Lowest level of a hexomino with repulsive walls

A · ·
B C ·
D E F

In the union of these 6 unit squares, a particle has the energy ∫|∇ψ|² + ∮αψ², so that ∂ψ/∂n + αψ = 0 on the boundary. Here α = 0.5 on every wall. Bound the lowest eigenvalue λ, in the continuum. Also bound s = ∫ψ² over the walls with α = 0.5, for the normalized ground state.

Bounds are rounded outwards (lower ones down, upper ones up). Gaps and the bounds on s come from the printed numbers.

A constant ψ gives λ ≤ (0.5×12)/6 = 1. Along a straight run of squares, the energy per unit probability is at least the lowest level of an interval with the same length and end coefficients.

direction | runs | length | α at the ends | level ≥
along x | A | 1 | 0.5, 0.5 | 0.9219
along x | BC | 2 | 0.5, 0.5 | 0.4267
along x | DEF | 3 | 0.5, 0.5 | 0.2644
along y | ABD | 3 | 0.5, 0.5 | 0.2644
along y | CE | 2 | 0.5, 0.5 | 0.4267
along y | F | 1 | 0.5, 0.5 | 0.9219

No square's two runs are cheaper than D's, so slicing gives λ ≥ 0.5288.

From above, try a piecewise bilinear ψ with these corner values:

 6  6  ·  ·
 9 10  8  ·
10 13 10  6
 8 10  9  6

Summed over A to F, ∫|∇ψ|² = (76 + 52 + 76 + 76 + 52 + 76)/6 = 68 and ∫ψ² = (2200 + 3994 + 3820 + 3820 + 3994 + 2200)/36 = 1669/3. The integral of ψ² is 2468/3 where α = 0.5. So λ ≤ 1438/1669 ≤ 0.8616.

Hersch's method gives each shared edge its own number p, and adds p∫ψ² over that edge to the energy on one side and −p∫ψ² on the other, which changes nothing in total. Each square then separates into intervals with these Robin coefficients at their ends (α at walls), and λ is at least the lowest square's level. The table gives each interval's two coefficients and its ground state, with rounded constants and coordinates measured within the square, and adds up the exact levels, each rounded down.

square | x ends: ground state | y ends: ground state | level ≥
A | (0.5, 0.5): cos(0.960x − 0.48) | (−0.405, 0.5): sinh(0.323(1−y) + 0.77) | 0.9219 − 0.1043 = 0.8176
B | (0.5, 0.016): cos(0.667x − 0.64) | (0.016, 0.405): cos(0.611y − 0.026) | 0.4450 + 0.3736 = 0.8186
C | (−0.016, 0.5): cos(0.639x + 0.025) | (−0.016, 0.5): cos(0.639y + 0.025) | 0.4082 + 0.4082 = 0.8164
D | (0.5, −0.016): cos(0.639x − 0.66) | (0.5, −0.016): cos(0.639y − 0.66) | 0.4082 + 0.4082 = 0.8164
E | (0.016, 0.405): cos(0.611x − 0.026) | (0.5, 0.016): cos(0.667y − 0.64) | 0.3736 + 0.4450 = 0.8186
F | (−0.405, 0.5): sinh(0.323(1−x) + 0.77) | (0.5, 0.5): cos(0.960y − 0.48) | −0.1043 + 0.9219 = 0.8176

Hence λ ≥ 0.8164, set by C and D. Subdividing tightens this. Each row below uses the optimal p on its grid for the lower bound, and Rayleigh–Ritz with piecewise biquadratic functions for the upper one. Graded parts grow as 1:3:5:… from both ends.

parts per side | numbers p | functions | lower | upper | gap/upper | time
1 | 6 | 37 | 0.8176 | 0.8206 | 0.37% | 6 ms
2 equal | 36 | 121 | 0.8191 | 0.8203 | 0.15% | 10 ms
4 graded | 168 | 433 | 0.81981 | 0.82015 | 0.041% | 20 ms
8 graded | 720 | 1633 | 0.820037 | 0.820127 | 0.011% | 50 ms
16 graded | 2976 | 6337 | 0.820100 | 0.820124 | 0.0029% | 0.2 s

If α = 0.5 is changed to β, the old ground state shows that the new level is at most 0.820124 + (β − 0.5)s.

β | lower | upper | hence
0.25 | 0.45059 | 0.45061 | s ≤ 1.48
0.45 | 0.75159 | 0.75164 | s ≤ 1.38
0.55 | 0.88615 | 0.88621 | s ≥ 1.32
0.75 | 1.1286 | 1.1288 | s ≥ 1.23

The best biquadratic trial state has s = 1.35, with 27.9% along the left of ABD, 27.9% along the bottom of DEF, 10.4% along the right of C, 10.4% along the top of C and 23.4% along the other four.